Spectral gap of wires joined as a tetrahedron

The wires are AB, AC, AD, BC, BD, CD of length 1. The Hamiltonian is −d²/dx², with ψ continuous and outgoing slopes that add up to zero at each vertex, so λ₁ = 0. Bound the gap λ₂. Which wire's length matters most?

Bounds are rounded outwards (lower ones down, upper ones up). Percentages and ratios come from the printed bounds.

No single cut disconnects the graph, so rearrangement compares it with a ring of the same length 6: λ₂ ≥ π²/9 ≥ 1.09.

From above, take ψ linear on each wire, with A = 0, B = 1, C = 0, D = −1.

wire | ℓ | ∫ψ′² | ∫ψ | ∫ψ²
AB | 1 | 1 | 1/2 | 1/3
AC | 1 | 0 | 0 | 0
AD | 1 | 1 | −1/2 | 1/3
BC | 1 | 1 | 1/2 | 1/3
BD | 1 | 4 | 0 | 1/3
CD | 1 | 1 | −1/2 | 1/3
all | 6 | 8 | 0 | 5/3

Its mean is zero, so λ₂ ≤ 8/(5/3) = 24/5 ≤ 4.800.

On all such functions, ∫ψ′² − 4.5∫ψ² has the diagonal (−1.5, −1.5, −1.5, −1.5) and the off-diagonals −1.75 for ℓ = 1. Of its pivots −1.50, 0.542, 0.385, 0.338, one is negative, so these functions' gap exceeds 4.5. The rest of a general ψ vanishes at the vertices, adds its energy without a cross term, and costs at least π². By Cauchy–Schwarz, 1/λ₂ ≤ 1/4.5 + 1/π², so λ₂ ≥ 3.090. Dividing the wires into equal elements, the same two arguments give:

length | nodes | lower | upper | width/upper | time
1 | 4 | 3.22 | 4.81 | 33% | 1 ms
1/2 | 10 | 3.57 | 3.94 | 9.4% | <1 ms
1/4 | 22 | 3.634 | 3.721 | 2.3% | 1 ms
1/8 | 46 | 3.646 | 3.668 | 0.60% | 3 ms

On a wire of length ℓ, a solution of energy k² is fixed by its end values, which allows an exact count. The number of levels below k² is Σ⌊kℓ/π⌋ plus the number of negative Gaussian pivots of the vertex matrix with diagonal Σ cot kℓ and off-diagonals −1/sin kℓ.

Here every kℓ is below π, so only the pivots count.

k | pivots, A to D | count
1.9106 | −1.06, 0.00020, 0.00015, 0.00013 | 1
1.9107 | −1.06, −0.00040, −0.00030, −0.00027 | 4

The count alone gives 3.65039 ≤ λ₂ ≤ 3.65078, and its lower bound is 3.3 times the first one.

Shortening a wire cannot lower λ₂. Here each in turn loses a length of 1/2.

For each of BD, AB, AD, BC, CD and AC, the new gap lies between 3.6505 and 3.6506, so no change is resolved.